9 + 4 unequal charges on the sphere S² with the long-range repulsion −r

13 classical particles lie on the unit sphere in ℝ³: 9 of kind A with charge q = 1 and 4 of kind B with charge q = 3. A pair at chord distance r has the energy qq′ times −r. Enclose the lowest total energy E₀.

Bounds are rounded outwards (lower ones down, upper ones up). Unless stated otherwise, gaps come from the printed bounds, and shares of the gap are rounded so that they add up.

With t = x·y = 1 − r²/2, two unit charges have f(t) = −(2 − 2t)^(1/2). The zonal polynomials of S² are P₁ = t, P₂ = (3t² − 1)/2, P₃ = (5t³ − 3t)/2, P₄ = (35t⁴ − 30t² + 3)/8, … By the addition theorem, Σ_ij z_i z_j P_k(t_ij) ≥ 0 for any weights z.

First take z = q. Then any h = Σ c_k P_k ≤ f with c₁, c₂, … ≥ 0 gives E₀ ≥ [441c₀ − 45h(1)]/2, as Σq = 21 and Σq² = 45. That is the Delsarte–Yudin problem for M = 49/5 ≈ 9.8 equal particles. If their low multipoles vanished, a particle's partners would have Σ t^j = M⟨t^j⟩ − 1, with the uniform average ⟨t^j⟩, that is −1, 2.2667, −1, 0.96, −1, … The best h of degree m touches f at the nodes t of their Gauss or Radau rule, with weights w, and proves 22.5 Σ w f. The table uses the unrounded t and w.
m | t (w) | f(t) | lower bound
1 | −0.114 (8.8) | −1.492 | −295.50
2 | −1 (2.09), 0.162 (6.71) | −2.000, −1.294 | −289.46
3 | −0.671 (3.88), 0.326 (4.92) | −1.828, −1.161 | −288.139
4 | −1 (0.48), −0.578 (3.67), 0.346 (4.64) | −2.000, −1.776, −1.144 | −288.064

A single h touches f at the same t for all pairs, whatever their charges. Instead give pairs of the kinds a and b their own h_ab = c_ab + Σ G_k[a, b] P_k ≤ f. If the matrices G_k are positive semidefinite, each multipole term T_k = ½ Σ_ij q_i q_j G_k[a_i, a_j] P_k(t_ij) is nonnegative, and E is a constant plus Σ_pairs qq′(f − h_ab) + Σ T_k. A certificate of degree 4, checked in interval arithmetic, is
h_AA = −1.34186 + 0.783 P₁ + 0.1644 P₂ + 0.0597 P₃ + 0.0201 P₄
h_AB = −1.34873 + 0.7598 P₁ + 0.1365 P₂ + 0.0339 P₃ + 0.0049 P₄
h_BB = −1.35803 + 0.7373 P₁ + 0.1134 P₂ + 0.0193 P₃ + 0.0012 P₄
The G_k pass an exact positivity test, with determinants 9.9×10⁻⁶, 1.1×10⁻⁵, 3.0×10⁻⁶, 1.1×10⁻⁷. The constant is qq′c_ab for each pair, less ½q² Σ_k G_k[a, a] for each particle:
E₀ ≥ 36 × (−1.34186) + 108 × (−1.34873) + 54 × (−1.35803) − 4.5 × 1.0272 − 18 × 0.8712 = −287.60742.

Semidefinite programs give the best certificates. The middle columns are the dual optimum's nearest shell with at least 0.05 partners, as t (partners), and are uncertified.
degree | A around A | A around B | B around B | lower bound | seconds
1 | 0.016 (8) | −0.099 (9) | −0.228 (3) | −295.29 | 0.05
2 | 0.35 (6.84) | 0.175 (6.19) | −0.027 (2.67) | −289.21 | 0.1
4 | 0.667 (3.79) | 0.314 (4.68) | 0.045 (2.32) | −287.600 | 0.2
5 | 0.682 (3.56) | 0.359 (3.9) | 0.057 (2.44) | −287.5200 | 0.2
6 | 0.696 (3.59) | 0.378 (2.95) | 0.086 (2.65) | −287.4825 | 0.3
10 | 0.703 (3.51) | 0.366 (2.97) | 0.094 (2.64) | −287.4814 | 0.3
18 | 0.702 (3.49) | 0.373 (2.96) | 0.09 (2.64) | −287.4805 | 0.7

The best of 800 numerical descents (point group Cs) has its nearest pairs in these ranges (up to four in a row).
pairs | t (partners) | energy of all such pairs
A around A | 0.76 to 0.7 (2.22), 0.57 to 0.55 (0.89), 0.47 to 0.42 (0.89), 0.24 to 0.2 (0.89) | −42.8472
A around B | 0.42 to 0.38 (2.5), 0.3 (0.5), −0.06 to −0.09 (0.75), −0.3 (0.5) | −165.7966
B around B | 0.13 to 0.06 (2.5), −0.98 (0.5) | −78.8056
So −287.4805 ≤ E₀ ≤ −287.4494. Relative to the correlation energy (the 23.45 saved over random positions), the gap is 2.6% with a single h of degree 4, and with matrices 33% at degree 1, 7.5% at 2, 0.64% at 4, 0.30% at 5, 0.14% at 6, 0.14% at 10 and 0.13% at 18.

From unrounded values, the last gap comes from f − h on AA pairs (33%), f − h on AB pairs (20%), T₅ (18%), T₇ (10%) and other terms, each no larger (19% in all). In the degree-18 certificate, the top eigenvectors of G₁, G₂, …, times the charges, weight a B 2.89, 2.39, 1.47, 0.35 times as much as an A, against the charge ratio 3.